Two-dimensional Be²⁺ with a screening length of 8, odd under reflection: a lower bound from the local energy, built term by term

Electrons 1 and 2 move in the xy plane around a fixed nucleus of charge 4. Their distances from it are a and b, and from each other u, and ∇ acts on the coordinates of both. A plasma screens each interaction over a length of 8. E is the lowest level with orbital angular momentum 0 whose spatial wave function is odd under y → −y. In atomic units
  H = −∇²/2 + V, with V = −4 exp(−a/8)/a − 4 exp(−b/8)/b + exp(−u/8)/u.
A large variational calculation gives E ≈ −5.20057 (computed). The task is to prove a lower bound without a basis set.

For x ≥ 0, 1 − 2x/(2 + x) ≤ exp(−x) ≤ 1 − 12x/(12 + 6x + x²). So for lower bounds V may be replaced by the smaller, rational
  V = −4/a − 4/b + 1/u − 2/(16 + u) + 384/(768 + 48a + a²) + 384/(768 + 48b + b²).
The configurations are |a − b| ≤ u ≤ a + b. The cosines of the triangle's angles at 1, 2 and the nucleus are c₁ = (a² + u² − b²)/(2au), c₂ = (b² + u² − a²)/(2bu) and c = (a² + b² − u²)/(2ab). The Cartesian coordinates x₁, y₁, x₂, y₂ are measured from the nucleus. The lowest state is unique and has no nodes beyond those that its symmetry forces, so it is χ times a function of a, b and u that is symmetric in a and b, where χ = x₁y₂ − y₁x₂. As ∇²χ = 0, ∇²(χf) = χΔf, where Δf = ∇²f + 2∇χ·∇f/χ. Then
  |∇a|² = 1, |∇b|² = 1, |∇u|² = 2, ∇a·∇b = 0, ∇a·∇u = c₁, ∇b·∇u = c₂, Δa = 3/a, Δb = 3/b, Δu = 6/u.

The local energy of φ = χ exp(−S) is
  W = Hφ/φ = V + ΔS/2 − |∇S|²/2.
For any state ψ of this form, integration by parts gives ⟨ψ|H − W|ψ⟩ = ∫|∇ψ − ψ∇φ/φ|²/2 ≥ 0, so E ≥ inf W (Barta's inequality). Here S must be finite inside the region. It may have cusps, but no kink across a surface, which would add a delta function to W. W is concave in the coefficients of S, so optimizing them is a convex problem with one constraint for each configuration, and only a few constraints are active. Adding a multiple of f to S changes W at the rate Δf/2 − ∇S·∇f. It can raise the best bound by at most its coefficient times the sum of these rates, weighted by the active constraints' Lagrange multipliers. Limits are for ε → 0⁺. Where W diverges, the constraint is that its leading coefficient is not negative, and the rates are those of that coefficient. The rates use the printed coefficients. Multipliers and optimized values are only computed. The multipliers add up to 1, apart from those where W diverges, and negligible ones are left out. “Proved” means that W ≥ the bound, with its denominators cleared, was verified rigorously for all configurations by Bernstein subdivision. Proved bounds are rounded down, and the gaps and their percentages come from the bounds and E as printed.

Start with S = α(a + b) + βu, for which
  W = (3α − 8)/(2a) + (3α − 8)/(2b) + (3β + 1)/u − α² − β² − αβc₁ − αβc₂ − 2/(16 + u) + 384/(768 + 48a + a²) + 384/(768 + 48b + b²).
With β = 0 and α = 2.67, E ≥ −7.14 is proved, which leaves a gap of 1.9 to the computed E.
At the optimum, the active constraints are:
  (1) a = 1/ε + 15, b = 1/ε + 15, u = 30 (both far away, in the same direction from the nucleus): W → −α² − β² + β/10 − 7/690, multiplier 0.99
  (2) a = 0.5/ε, b = 0.5/ε, u = 1/ε (both far away, in line on opposite sides of the nucleus): W → −α² − 2αβ − β², multiplier 0.01
  (3) a = 1 + ε, b = ε, u = 1 (electron 2 at the nucleus, in line on the same side of the nucleus): εW → 3α/2 − 4, multiplier 3.6
Constraint (1) lies on a = 1/ε + 0.5u, b = 1/ε + 0.5u, where
  W → (3β + 1)/u − α² − β² − 2/(16 + u).

Each new term comes from a scan of simple ones, with constants sized from the variational wave function. Every candidate in turn is added, with all the coefficients roughly optimized, and one is picked by how much of the gap it closes, with a penalty for a long Δf. The other candidates shown are sampled afterwards, favouring those that gain, but leaving out any that beat it or nearly tie. Pairs of the candidates shown are tried too, though some may be skipped. A pair is kept only if it looks clearly better than those tried that include the term picked and have no tiny coefficient. The search also tries dropping a term that it added earlier, or changing any constant in it. These tries are reported only when they are adopted.

Round 1. About 120 candidates are tried for a term γf, including these:
  f = b²/(a + u) + a²/(b + u), Δf = 8/(a + u) − 3b²/(a(a + u)²) − 6b²/(u(a + u)²) − 4bc₂/(a + u)² + 2b²(3 + 2c₁)/(a + u)³ + 8/(b + u) − 3a²/(b(b + u)²) − 6a²/(u(b + u)²) − 4ac₁/(b + u)² + 2a²(3 + 2c₂)/(b + u)³.
  f = ab/(a + b + u), Δf = 3a/(b(a + b + u)) + 3b/(a(a + b + u)) − a(5 + 2c₂)/(a + b + u)² − 6ab/(u(a + b + u)²) − b(5 + 2c₁)/(a + b + u)² + 4ab(2 + c₁ + c₂)/(a + b + u)³.
  f = ln(3 + u), Δf = 6/(u(3 + u)) − 2/(3 + u)².
  f = a²/(10 + a + b + u) + b²/(10 + a + b + u).
  f = (a − u)/(5 + a + u) + (b − u)/(5 + b + u).
With all the coefficients optimized again:
  f | rates at (1), (2), (3) | weighted sum | best γ | bound
  b²/(a + u) + a²/(b + u) | −5.5, −1.8, −1.5 | −11 | −0.084 | −6.56
  ab/(a + b + u) | −1.4, −0.67, 0.75 | 1.3 | 0.44 | −6.58
  ln(3 + u) | 0.0021, 0, 0 | 0.0021 | no gain (meaning under about 1% of what is left to gain)
  a²/(10 + a + b + u) + b²/(10 + a + b + u) | −2.7, −1.3, −0.010 | −2.7 | −1.0 | −6.12
  (a − u)/(5 + a + u) + (b − u)/(5 + b + u) | 0, 0, 0.29 | 1.0 | no gain
Keep a²/(10 + a + b + u) + b²/(10 + a + b + u), so that S = α(a + b) + βu + γ(a²/(10 + a + b + u) + b²/(10 + a + b + u)).
With γ = −1, β = −0.25 and α = 2.67, E ≥ −6.14 is proved, which leaves a gap of 0.94.
At the optimum, the active constraints are:
  (1) a = 1/ε² + 0.5/ε, b = 0.5/ε, u = 1/ε² + 1/ε (both far away, in line on opposite sides of the nucleus): W → −α² − 2αβ − β² − γ²/4, multiplier 0.4
  (2) a = 0.8, b = 0.11, u = 0.69 (in line on the same side of the nucleus): multiplier 0.32
  (3) a = 1/ε² + 1/ε, b = 1/ε, u = 1/ε² (both far away, in line on the same side of the nucleus): W → −α² − αγ/2 − β² − βγ/2 − γ²/8, multiplier 0.28

Round 2. About 120 candidates are tried for a term δf, including these:
  f = ln(5 + a + b), Δf = 3/(a(5 + a + b)) + 3/(b(5 + a + b)) − 2/(5 + a + b)².
  f = ln(0.1 + (a − b)²), Δf = 6(a − b)/(a(0.1 + (a − b)²)) − 6(a − b)/(b(0.1 + (a − b)²)) + 4/(0.1 + (a − b)²) − 8(a − b)²/(0.1 + (a − b)²)².
  f = ln(3 + u).
  f = (a − u)²/(0.5 + a + u)³ + (b − u)²/(0.5 + b + u)³.
With all the coefficients optimized again:
  f | rates at (1), (2), (3) | weighted sum | best δ | bound
  ln(5 + a + b) | 0, 1.7, 0 | 0.54 | 2.9 | −5.48
  ln(0.1 + (a − b)²) | 0, −29, 0 | −9.3 | −0.021 | −6.01
  ln(3 + u) | 0, 1.3, 0 | 0.42 | 1.7 | −5.69
  (a − u)²/(0.5 + a + u)³ + (b − u)²/(0.5 + b + u)³ | 0, −7.0, 0 | −2.2 | −0.022 | −6.10
Keep ln(5 + a + b), so that S = α(a + b) + βu + γ(a²/(10 + a + b + u) + b²/(10 + a + b + u)) + δ ln(5 + a + b).
With δ = 3, γ = −1.7, β = −0.105 and α = 2.28, E ≥ −5.49 is proved, which leaves a gap of 0.29.
At the optimum, the active constraints are:
  (1) a = 1.5, b = 0.31, u = 1.19 (in line on the same side of the nucleus): multiplier 0.5
  (2) a = 0.705, b = 0.665, u = 1.37 (in line on opposite sides of the nucleus): multiplier 0.45
  (3) a = 1/ε² + 0.5/ε, b = 0.5/ε, u = 1/ε² + 1/ε (both far away, in line on opposite sides of the nucleus): W → −α² − 2αβ − β² − γ²/4, multiplier 0.05
  (4) a = 13 + ε, b = ε, u = 13 (electron 2 at the nucleus, in line on the same side of the nucleus): εW → 3α/2 − 169γ/864 + δ/12 − 4, multiplier 0.074

Round 3. Try other constants in the term a²/(10 + a + b + u) + b²/(10 + a + b + u), written as a²/(k + a + b + u) + b²/(k + a + b + u):
  k = 2: −5.389
  k = 5: −5.425
  k = 30: −5.912
  k = 50: −6.047
Keep k = 2, so that S = α(a + b) + βu + γ(a²/(2 + a + b + u) + b²/(2 + a + b + u)) + δ ln(5 + a + b).
With δ = 2, γ = −0.83, β = −0.175 and α = 2.46, E ≥ −5.394 is proved, which leaves a gap of 0.19.
At the optimum, the active constraints are:
  (1) a = 0.6, b = 0.6, u = 0.9 (97° apart as seen from the nucleus): multiplier 0.59
  (2) a = 1.27, b = 0.35, u = 0.92 (in line on the same side of the nucleus): multiplier 0.24
  (3) a = 1/ε² + 0.5/ε, b = 0.5/ε, u = 1/ε² + 1/ε (both far away, in line on opposite sides of the nucleus): W → −α² − 2αβ − β² − γ²/4, multiplier 0.17
  (4) a = 1/ε + ε, b = ε, u = 1/ε (electron 2 at the nucleus, electron 1 far away, in line on the same side of the nucleus): εW → 3α/2 − 3γ/8 − 4, multiplier 0.43

Round 4. About 120 candidates are tried for a term ηf, including these:
  f = ln(3 + a²) + ln(3 + b²), Δf = 8/(3 + a²) − 4a²/(3 + a²)² + 8/(3 + b²) − 4b²/(3 + b²)².
  f = (b − u)²/(3 + a)² + (a − u)²/(3 + b)².
  f = u²/(5 + a + b)², Δf = 16/(5 + a + b)² − 6u²/(a(5 + a + b)³) − 6u²/(b(5 + a + b)³) − 8u(c₁ + c₂)/(5 + a + b)³ + 12u²/(5 + a + b)⁴.
  f = u/(5 + a + b), Δf = 6/(u(5 + a + b)) − 2(c₁ + c₂)/(5 + a + b)² − 3u/(a(5 + a + b)²) − 3u/(b(5 + a + b)²) + 4u/(5 + a + b)³.
With all the coefficients optimized again:
  f | rates at (1), (2), (3), (4) | weighted sum | best η | bound
  ln(3 + a²) + ln(3 + b²) | 0.49, 0.096, 0, 0 | 0.31 | 0.42 | −5.298
  (b − u)²/(3 + a)² + (a − u)²/(3 + b)² | 0.17, 0.14, 0, 0 | 0.13 | 0.13 | −5.378
  u²/(5 + a + b)² | 0.021, 0.21, 0, 0 | 0.063 | 0.85 | −5.352
  u/(5 + a + b) | −0.073, 0.57, 0, 0 | 0.094 | 0.20 | −5.374
Keep ln(3 + a²) + ln(3 + b²), so that S = α(a + b) + βu + γ(a²/(2 + a + b + u) + b²/(2 + a + b + u)) + δ ln(5 + a + b) + η(ln(3 + a²) + ln(3 + b²)).
With η = 0.4, δ = 1.8, γ = −1.12, β = −0.172 and α = 2.387, E ≥ −5.3 is proved, which leaves a gap of 0.099.
At the optimum, the active constraints are:
  (1) a = 0.97, b = 0.37, u = 0.93 (73° apart as seen from the nucleus): multiplier 0.73
  (2) a = 1.1, b = 1.1, u = 1.7 (101° apart as seen from the nucleus): multiplier 0.18
  (3) a = 1/ε + 2.5, b = 2.5, u = 1/ε + 5 (electron 1 far away, in line on opposite sides of the nucleus): multiplier 0.09
  (4) a = 1/ε + ε, b = ε, u = 1/ε (electron 2 at the nucleus, electron 1 far away, in line on the same side of the nucleus): εW → 3α/2 − 3γ/8 − 4, multiplier 0.17
Constraint (3) lies on a = 1/ε + 0.5ℓ, b = 0.5ℓ, u = 1/ε + ℓ for some ℓ, where
  W → (12α − 3γ − 32)/(4ℓ) − (α + β + 0.5γ)²/2 + 4η/(3 + 0.25ℓ²) − ηℓ²/(2(3 + 0.25ℓ²)²) + 384/(768 + 24ℓ + 0.25ℓ²) − (α + β − 0.5γ + ηℓ/(3 + 0.25ℓ²))²/2.

Round 5. About 110 candidates are tried for a term ζf, including these:
  f = b/(2 + a + u) + a/(2 + b + u).
  f = au/(2 + a + u)² + bu/(2 + b + u)².
  f = ln(5 + u²), Δf = 16/(5 + u²) − 8u²/(5 + u²)².
  f = (a − u)²/(2 + a + u)² + (b − u)²/(2 + b + u)².
  f = b/(0.5 + a + u) + a/(0.5 + b + u).
  f = ln(10 + a² + u²) + ln(10 + b² + u²), Δf = 24/(10 + a² + u²) − 4a²/(10 + a² + u²)² − 8u²/(10 + a² + u²)² − 8auc₁/(10 + a² + u²)² + 24/(10 + b² + u²) − 4b²/(10 + b² + u²)² − 8u²/(10 + b² + u²)² − 8buc₂/(10 + b² + u²)².
With all the coefficients optimized again:
  f | rates at (1), (2), (3), (4) | weighted sum | best ζ | bound
  b/(2 + a + u) + a/(2 + b + u) | −0.063, −0.14, 0, 0 | −0.071 | −0.14 | −5.292
  au/(2 + a + u)² + bu/(2 + b + u)² | 0.015, −0.20, 0, 0 | −0.025 | −0.99 | −5.282
  ln(5 + u²) | 0.55, −0.76, 0, 0 | 0.26 | 0.073 | −5.290
  (a − u)²/(2 + a + u)² + (b − u)²/(2 + b + u)² | 0.20, 0.052, 0, 0 | 0.16 | 0.42 | −5.249
  b/(0.5 + a + u) + a/(0.5 + b + u) | −0.21, 0.092, 0, 0 | −0.14 | −0.033 | −5.295
  ln(10 + a² + u²) + ln(10 + b² + u²) | 0.71, −1.0, 0, 0 | 0.34 | 0.064 | −5.290
Keep (a − u)²/(2 + a + u)² + (b − u)²/(2 + b + u)², so that S = α(a + b) + βu + γ(a²/(2 + a + b + u) + b²/(2 + a + b + u)) + δ ln(5 + a + b) + η(ln(3 + a²) + ln(3 + b²)) + ζ((a − u)²/(2 + a + u)² + (b − u)²/(2 + b + u)²).
With ζ = 0.42, η = 0.47, δ = 2, γ = −1.3, β = −0.24 and α = 2.403, E ≥ −5.25 is proved, which leaves a gap of 0.049.
At the optimum, the active constraints are:
  (1) a = 0.96, b = 0.34, u = 0.98 (83° apart as seen from the nucleus): multiplier 0.63
  (2) a = 1.1, b = 1.1, u = 1.7 (101° apart as seen from the nucleus): multiplier 0.32
  (3) a = 0.81, b = 0.26, u = 0.55 (in line on the same side of the nucleus): multiplier 0.04
  (4) a = 1/ε + 2.5, b = 2.5, u = 1/ε + 5 (electron 1 far away, in line on opposite sides of the nucleus): multiplier 0.01
  (5) a = 0.7 + ε, b = 0.7, u = ε (electrons 1 and 2 together): εW → 3β − 147γ/578 − 9520ζ/6561 + 1, multiplier 0.053

Round 6. About 70 candidates are tried for a term κf, including these:
  f = b(a − u)/(2 + a + u) + a(b − u)/(2 + b + u).
  f = (a − u)/(2 + a + u) + (b − u)/(2 + b + u).
  f = ln(0.5 + u²), Δf = 16/(0.5 + u²) − 8u²/(0.5 + u²)².
  f = ln(1 + (a − b)²), Δf = 6(a − b)/(a(1 + (a − b)²)) − 6(a − b)/(b(1 + (a − b)²)) + 4/(1 + (a − b)²) − 8(a − b)²/(1 + (a − b)²)².
  f = b/(2 + a + u) + a/(2 + b + u).
With all the coefficients optimized again:
  f | rates at (1), (2), (3), (4), (5) | weighted sum | best κ | bound
  b(a − u)/(2 + a + u) + a(b − u)/(2 + b + u) | 0.33, 0.24, −0.74, −3.4, −2.0 | 0.12 | 0.033 | −5.247
  (a − u)/(2 + a + u) + (b − u)/(2 + b + u) | 0.345, 0.230, −2.56, 0, −2.80 | 0.040 | no gain
  ln(0.5 + u²) | 0.12, −2.3, 8.8, 0, 0 | −0.31 | −0.012 | −5.247
  ln(1 + (a − b)²) | −1.7, 2, −2.0, 0, 0 | −0.51 | −0.0044 | −5.247
  b/(2 + a + u) + a/(2 + b + u) | 0.062, −0.14, −0.29, 0, −0.58 | −0.048 | −0.27 | −5.240
Keep b/(2 + a + u) + a/(2 + b + u), so that S = α(a + b) + βu + γ(a²/(2 + a + b + u) + b²/(2 + a + b + u)) + δ ln(5 + a + b) + η(ln(3 + a²) + ln(3 + b²)) + ζ((a − u)²/(2 + a + u)² + (b − u)²/(2 + b + u)²) + κ(b/(2 + a + u) + a/(2 + b + u)).
With κ = −0.3, ζ = 0.45, η = 0.37, δ = 2.2, γ = −1.1, β = −0.266 and α = 2.424, E ≥ −5.242 is proved, which leaves a gap of 0.041.
At the optimum, the active constraints are:
  (1) a = 1.09, b = 0.38, u = 1.09 (80° apart as seen from the nucleus): multiplier 0.47
  (2) a = 1.38, b = 0.82, u = 1.54 (85° apart as seen from the nucleus): multiplier 0.39
  (3) a = 0.35, b = 0.35, u = 0.7 (in line on opposite sides of the nucleus): multiplier 0.12
  (4) a = 0.65, b = 0.21, u = 0.44 (in line on the same side of the nucleus): multiplier 0.02
  (5) a = 0.7 + ε, b = 0.7, u = ε (electrons 1 and 2 together): εW → 3β − 147γ/578 − 9520ζ/6561 − 140κ/243 + 1, multiplier 0.056

Round 7. About 60 candidates are tried for a term νf, including these:
  f = ln(0.5 + u²).
  f = u²/(a + b), Δf = 16/(a + b) − 3u²/(a(a + b)²) − 3u²/(b(a + b)²) − 4u(c₁ + c₂)/(a + b)² + 4u²/(a + b)³.
  f = u²/(0.5 + u), Δf = 16/(0.5 + u) − 14u/(0.5 + u)² + 4u²/(0.5 + u)³.
  f = ab/(a + b), Δf = 3a/(b(a + b)) + 3b/(a(a + b)) − 5a/(a + b)² − 5b/(a + b)² + 4ab/(a + b)³.
With all the coefficients optimized again:
  f | rates at (1), (2), (3), (4), (5) | weighted sum | best ν | bound
  ln(0.5 + u²) | −0.15, −1.6, −0.72, 11, 0 | −0.56 | −0.032 | −5.230
  u²/(a + b) | 1.15, 0.0121, −4.81, 9.34, 0 | 0.15 | 0.012 | −5.238
  u²/(0.5 + u) | 0.36, −0.93, −0.14, 5.9, 0 | −0.092 | −0.055 | −5.238
  ab/(a + b) | 0.25, −0.69, 0.23, 1.7, 0 | −0.09 | −0.040 | −5.238
Keep ln(0.5 + u²), so that S = α(a + b) + βu + γ(a²/(2 + a + b + u) + b²/(2 + a + b + u)) + δ ln(5 + a + b) + η(ln(3 + a²) + ln(3 + b²)) + ζ((a − u)²/(2 + a + u)² + (b − u)²/(2 + b + u)²) + κ(b/(2 + a + u) + a/(2 + b + u)) + ν ln(0.5 + u²).
With ν = −0.03, κ = −0.4, ζ = 0.52, η = 0.3, δ = 2.5, γ = −1.03, β = −0.24 and α = 2.413, E ≥ −5.232 is proved, which leaves a gap of 0.031.
The search went further, but those steps are left out, as each gained little or was not proved.

In all, S = 2.413(a + b) − 0.24u − 1.03(a²/(2 + a + b + u) + b²/(2 + a + b + u)) + 2.5 ln(5 + a + b) + 0.3(ln(3 + a²) + ln(3 + b²)) + 0.52((a − u)²/(2 + a + u)² + (b − u)²/(2 + b + u)²) − 0.4(b/(2 + a + u) + a/(2 + b + u)) − 0.03 ln(0.5 + u²)
gives E ≥ −5.232. The gap is 1.6% of the first one. Optimized, all the terms give −5.230, and leaving out one that was added earlier would give:
  without a²/(2 + a + b + u) + b²/(2 + a + b + u): −7.12
  without ln(5 + a + b): −5.40
  without ln(3 + a²) + ln(3 + b²): −5.277
  without (a − u)²/(2 + a + u)² + (b − u)²/(2 + b + u)²: −5.292
  without b/(2 + a + u) + a/(2 + b + u): −5.247